Kerr modes with frequency doubling on a bow tie

The a are boson annihilation operators, with no limit on the numbers n = a†a. Enclose the lowest eigenvalue E₀ of
  (a) H = −4a₅†a₅ + 3a₁†²a₁² + 3a₂†²a₂² + 2a₃†²a₃² + a₄†²a₄² + 3a₅†²a₅² − (6a₁² + 6a₂² + 2a₃² + 6a₅² + 4a₂†²a₁ + 3a₃†²a₁ + 3a₃†²a₂ + 4a₄†²a₃ + 4a₅†²a₃ + 2a₅†²a₄ + h.c.)
  (b) H = 6a₃†a₃ + 3a₁†²a₁² + 3a₂†²a₂² + a₃†²a₃² + 3a₄†²a₄² + 3a₅†²a₅² − (3a₁² + 3a₂² + 3a₃² + 3a₄² + 3a₅² + 6a₂†²a₁ + 2a₃†²a₁ + 2a₃†²a₂ + 2a₄†²a₃ + 2a₅†²a₃ + 6a₅†²a₄ + h.c.)
  (c) H = −2a₁†a₁ − 2a₂†a₂ + 6a₃†a₃ − 2a₄†a₄ − 2a₅†a₅ + 3a₁†²a₁² + a₂†²a₂² + 2a₃†²a₃² + a₄†²a₄² + 3a₅†²a₅² − (4a₁² + 3a₂² + 3a₃² + 3a₄² + 4a₅² + a₂†²a₁ + a₃†²a₁ + a₃†²a₂ + a₄†²a₃ + a₅†²a₃ + a₅†²a₄ + h.c.)

Bounds are rounded outwards (lower ones down, upper ones up). Percentages come from the rounded numbers as printed.

(a) With |A|² = A†A, put each term that changes the n's into a square:
  (4/3)|3a₁ − a₂²|² = 12a₁†a₁ + (4/3)a₂†²a₂² − (4a₂†²a₁ + h.c.)
  (1/2)|6a₁ − a₃²|² = 18a₁†a₁ + (1/2)a₃†²a₃² − (3a₃†²a₁ + h.c.)
  (1/2)|6a₂ − a₃²|² = 18a₂†a₂ + (1/2)a₃†²a₃² − (3a₃†²a₂ + h.c.)
  (2/3)|6a₃ − a₄²|² = 24a₃†a₃ + (2/3)a₄†²a₄² − (4a₄†²a₃ + h.c.)
  (4/3)|3a₃ − a₅²|² = 12a₃†a₃ + (4/3)a₅†²a₅² − (4a₅†²a₃ + h.c.)
  (2/3)|3a₄ − a₅²|² = 6a₄†a₄ + (2/3)a₅†²a₅² − (2a₅†²a₄ + h.c.)
  (6/7)|−7 + a₁²|² = 42 + (6/7)a₁†²a₁² − (6a₁² + h.c.)
  (2/3)|−9 + a₂²|² = 54 + (2/3)a₂†²a₂² − (6a₂² + h.c.)
  (1/6)|−12 + a₃²|² = 24 + (1/6)a₃†²a₃² − (2a₃² + h.c.)
  (3/4)|−8 + a₅²|² = 48 + (3/4)a₅†²a₅² − (6a₅² + h.c.)
Since a†²a² = n(n − 1), what is left is −168 and a function of each whole number n:
  (15/7)n₁(n₁ − 1) − 30n₁ ≥ −120, at n₁ = 7
  n₂(n₂ − 1) − 18n₂ ≥ −90, at n₂ = 9
  (5/6)n₃(n₃ − 1) − 36n₃ ≥ −407, at n₃ = 22
  (1/3)n₄(n₄ − 1) − 6n₄ ≥ −30, at n₄ = 9
  (1/4)n₅(n₅ − 1) − 4n₅ ≥ −18, at n₅ = 8
The squares are nonnegative, so adding all this gives E₀ ≥ −833.

For an upper bound, take coherent states with α = (2.6, 3, 4, 4.4, 3.4), which replace each a and a† by its α. Then ⟨H⟩ = −4·11.56 + 3·45.6976 + 3·81 + 2·256 + 374.8096 + 3·133.6336 − 12·6.76 − 12·9 − 4·16 − 12·11.56 − 8·23.4 − 6·41.6 − 6·48 − 8·77.44 − 8·46.24 − 4·50.864 = −687.9728.

Hence −833 ≤ E₀ ≤ −687.9728, a gap of 21% of the trial energy's depth below the vacuum (at 0).

(b) Take
  2|3a₁ − a₂²|² = 18a₁†a₁ + 2a₂†²a₂² − (6a₂†²a₁ + h.c.)
  (1/3)|6a₁ − a₃²|² = 12a₁†a₁ + (1/3)a₃†²a₃² − (2a₃†²a₁ + h.c.)
  (1/3)|6a₂ − a₃²|² = 12a₂†a₂ + (1/3)a₃†²a₃² − (2a₃†²a₂ + h.c.)
  (1/3)|3a₃ − 2a₄²|² = 3a₃†a₃ + (4/3)a₄†²a₄² − (2a₄†²a₃ + h.c.)
  (2/3)|3a₃ − a₅²|² = 6a₃†a₃ + (2/3)a₅†²a₅² − (2a₅†²a₃ + h.c.)
  2|3a₄ − a₅²|² = 18a₄†a₄ + 2a₅†²a₅² − (6a₅†²a₄ + h.c.)
  (1/2)|−6 + a₁²|² = 18 + (1/2)a₁†²a₁² − (3a₁² + h.c.)
  (1/3)|−9 + a₂²|² = 27 + (1/3)a₂†²a₂² − (3a₂² + h.c.)
  (1/4)|−12 + a₃²|² = 36 + (1/4)a₃†²a₃² − (3a₃² + h.c.)
  (3/7)|−7 + a₄²|² = 21 + (3/7)a₄†²a₄² − (3a₄² + h.c.)
  (1/3)|−9 + a₅²|² = 27 + (1/3)a₅†²a₅² − (3a₅² + h.c.)
What is left is −129 and
  (5/2)n₁(n₁ − 1) − 30n₁ ≥ −105, at n₁ = 6
  (2/3)n₂(n₂ − 1) − 12n₂ ≥ −60, at n₂ = 9
  (1/12)n₃(n₃ − 1) − 3n₃ ≥ −57/2, at n₃ = 18
  (26/21)n₄(n₄ − 1) − 18n₄ ≥ −224/3, at n₄ = 8
  nothing on site 5
So E₀ ≥ −2383/6 ≥ −397.1667.

For an upper bound, take coherent states with α = (2.4, 2.8, 3.8, 2.6, 3). Then ⟨H⟩ = 6·14.44 + 3·33.1776 + 3·61.4656 + 208.5136 + 3·45.6976 + 3·81 − 6·5.76 − 6·7.84 − 6·14.44 − 6·6.76 − 6·9 − 12·18.816 − 4·34.656 − 4·40.432 − 4·25.688 − 4·34.2 − 12·23.4 = −350.12.

Hence −397.1667 ≤ E₀ ≤ −350.12, a gap of 13% of the trial energy's depth below the vacuum (at 0).

(c) Take
  (1/4)|4a₁ − a₂²|² = 4a₁†a₁ + (1/4)a₂†²a₂² − (a₂†²a₁ + h.c.)
  (1/3)|3a₁ − a₃²|² = 3a₁†a₁ + (1/3)a₃†²a₃² − (a₃†²a₁ + h.c.)
  (1/20)|5a₂ − 4a₃²|² = (5/4)a₂†a₂ + (4/5)a₃†²a₃² − (a₃†²a₂ + h.c.)
  (1/4)|4a₃ − a₄²|² = 4a₃†a₃ + (1/4)a₄†²a₄² − (a₄†²a₃ + h.c.)
  (1/2)|2a₃ − a₅²|² = 2a₃†a₃ + (1/2)a₅†²a₅² − (a₅†²a₃ + h.c.)
  |a₄ − a₅²|² = a₄†a₄ + a₅†²a₅² − (a₅†²a₄ + h.c.)
  (4/3)|−3 + a₁²|² = 12 + (4/3)a₁†²a₁² − (4a₁² + h.c.)
  (1/2)|−6 + a₂²|² = 18 + (1/2)a₂†²a₂² − (3a₂² + h.c.)
  (3/14)|−7 + 2a₃²|² = 21/2 + (6/7)a₃†²a₃² − (3a₃² + h.c.)
  (1/2)|−6 + a₄²|² = 18 + (1/2)a₄†²a₄² − (3a₄² + h.c.)
  (2/7)|−7 + 2a₅²|² = 14 + (8/7)a₅†²a₅² − (4a₅² + h.c.)
What is left is −145/2 and
  (5/3)n₁(n₁ − 1) − 9n₁ ≥ −17, at n₁ = 3
  (1/4)n₂(n₂ − 1) − (13/4)n₂ ≥ −49/4, at n₂ = 7
  (1/105)n₃(n₃ − 1) ≥ 0, at n₃ = 0
  (1/4)n₄(n₄ − 1) − 3n₄ ≥ −21/2, at n₄ = 6
  (5/14)n₅(n₅ − 1) − 2n₅ ≥ −27/7, at n₅ = 3
So E₀ ≥ −3251/28 ≥ −116.1072.

For an upper bound, take coherent states with α = (1.6, 2.6, 1.8, 2.6, 1.8). Then ⟨H⟩ = −2·2.56 − 2·6.76 + 6·3.24 − 2·6.76 − 2·3.24 + 3·6.5536 + 45.6976 + 2·10.4976 + 45.6976 + 3·10.4976 − 8·2.56 − 6·6.76 − 6·3.24 − 6·6.76 − 8·3.24 − 2·10.816 − 2·5.184 − 2·8.424 − 2·12.168 − 2·5.832 − 2·8.424 = −104.312.

Hence −116.1072 ≤ E₀ ≤ −104.312, a gap of 11% of the trial energy's depth below the vacuum (at 0).